Gap of an XYZ ferromagnet at its factorizing field on the square lattice with diagonals

Spins ½ sit on the square lattice with diagonals (each site has 4 axial bonds and 4 diagonal bonds). H sums a term h over the bonds: P + 2Q on axial bonds and P + Q on diagonal bonds, where P projects on |↑↑⟩ − 2|↓↓⟩ and Q on the singlet. Bound the least nonzero level Δ in the limit of large tori.

All bounds are rounded outwards (lower ones down, upper ones up). The percentage width comes from the printed bounds.

In Pauli matrices, h = 3/4 − (7/10)XX′ − (3/10)YY′ − (1/4)ZZ′ − (3/20)(Z + Z′) on axial bonds and h = 1/2 − (9/20)XX′ − (1/20)YY′ − (3/20)(Z + Z′) on diagonal bonds. The two uniform products of |↑⟩ ± (√2/2)|↓⟩ have zero energy, and overlap by 1/3 per site.

Upper bounds. Call one ground state's spin 0 and the orthogonal spin 1. Then h on axial bonds gives 01 the energy 7/5 and 11 the energy 1/5, with amplitude −3/5 for 01 ↔ 10 and −√2/5 for 01 ↔ 11; h on diagonal bonds gives 01 the energy 9/10 and 11 the energy 1/5, with amplitude −1/10 for 01 ↔ 10 and −√2/5 for 01 ↔ 11. Waves of a few flips become orthogonal to both ground states on large tori. One flip spread evenly over all sites costs 4 × 4/5 + 4 × 4/5 = 32/5. The normalized uniform waves of one flip, two on axial bonds and two on diagonal bonds have the matrix [[32/5,−4/5,−4/5], [−4/5,77/5,−12/5], [−4/5,−12/5,84/5]], whose lowest level gives Δ ≤ 6.23. Bloch waves of all configurations within 1, 2, 3 moves of one flip (5, 33, 239 per cell, 0.2 s) give 6.23, 6.22, 6.21, and 97.0% of the best one's weight is on single flips. Allowing up to 4 moves gains nothing in the first 3 digits.

Lower bounds come from H² ≥ γH. In H², products of disjoint bonds are ≥ 0, and adjacent ones obey {h,h′} ≥ −c(h + h′), with c set by the worse parity sector of three spins:
axial then axial, on ↓↑↑, ↑↓↑, ↑↑↓, ↓↓↓: h + h′ = [[6,−5,0,−2], [−5,10,−5,0], [0,−5,6,−2], [−2,0,−2,8]]/5, {h,h′} = [[10,−30,29,−18], [−30,50,−30,20], [29,−30,10,−18], [−18,20,−18,32]]/25, c = 19/30
axial then diagonal, on ↓↑↑, ↑↓↑, ↑↑↓, ↓↓↓: h + h′ = [[12,−10,0,−4], [−10,15,−5,0], [0,−5,7,−4], [−4,0,−4,16]]/10, {h,h′} = [[20,−35,33,−36], [−35,50,−30,30], [33,−30,10,−26], [−36,30,−26,64]]/50, c = 0.4117 ≤ 0.412
diagonal then diagonal, on ↑↑↑, ↓↓↑, ↓↑↓, ↑↓↓: h + h′ = [[4,−4,0,−4], [−4,13,−5,0], [0,−5,10,−5], [−4,0,−5,13]]/10, {h,h′} = [[8,−28,40,−28], [−28,80,−65,41], [40,−65,50,−65], [−28,41,−65,80]]/100, c = 3/10
Also h ≤ h² ≤ 2h on axial bonds and h² = h on diagonal bonds. So the weakest bonds, the axial ones, are left with γ = 1 − 6 × 19/30 − 8 × 0.412 ≈ −6.1, which proves nothing.

Knabe's argument squares the star of bonds at each site, which counts each adjacent pair once and each h² twice. The star of 8 has gap ≥ 0.874. Then the weakest bonds, the axial ones, are left with γ = 0.874 + 0.874 − 2 ≈ −0.25, which proves nothing.
The triangles of bonds have gap 7/5. Square each instead, correct the count of h², and pay c for the adjacent pairs left over. Then the weakest bonds, the axial ones, are left with γ = 4 × 7/5 − 6 − 2 × 19/30 − 4 × 0.412 ≈ −3.3, which proves nothing.

A semidefinite program instead splits H² − γH, sharing out its nearby products and each P and Q among clusters so that every cluster's operator is ≥ 0:
clusters added | shapes so far | unknown weights | Δ ≥ | seconds
three connected sites | 5 | 14 | fails (≈ −0.042) | 0.02
a site with its neighbours and all their mutual bonds | 6 | 53 | 5.84 | 7
loops of 3 and 4 sites | 7 | 57 | 5.84 | 8
all connected sets of 4 | 28 | 240 | 5.84 | 9
all connected sets of 5 | 122 | 1767 | 6.01 | 20
two loops with a common bond, up to 7 sites | 123 | 1781 | 6.01 | 22
Without the products of disjoint bonds, the last row would give 2.35.

So 6.01 ≤ Δ ≤ 6.21, a width of 3.2% of the upper bound.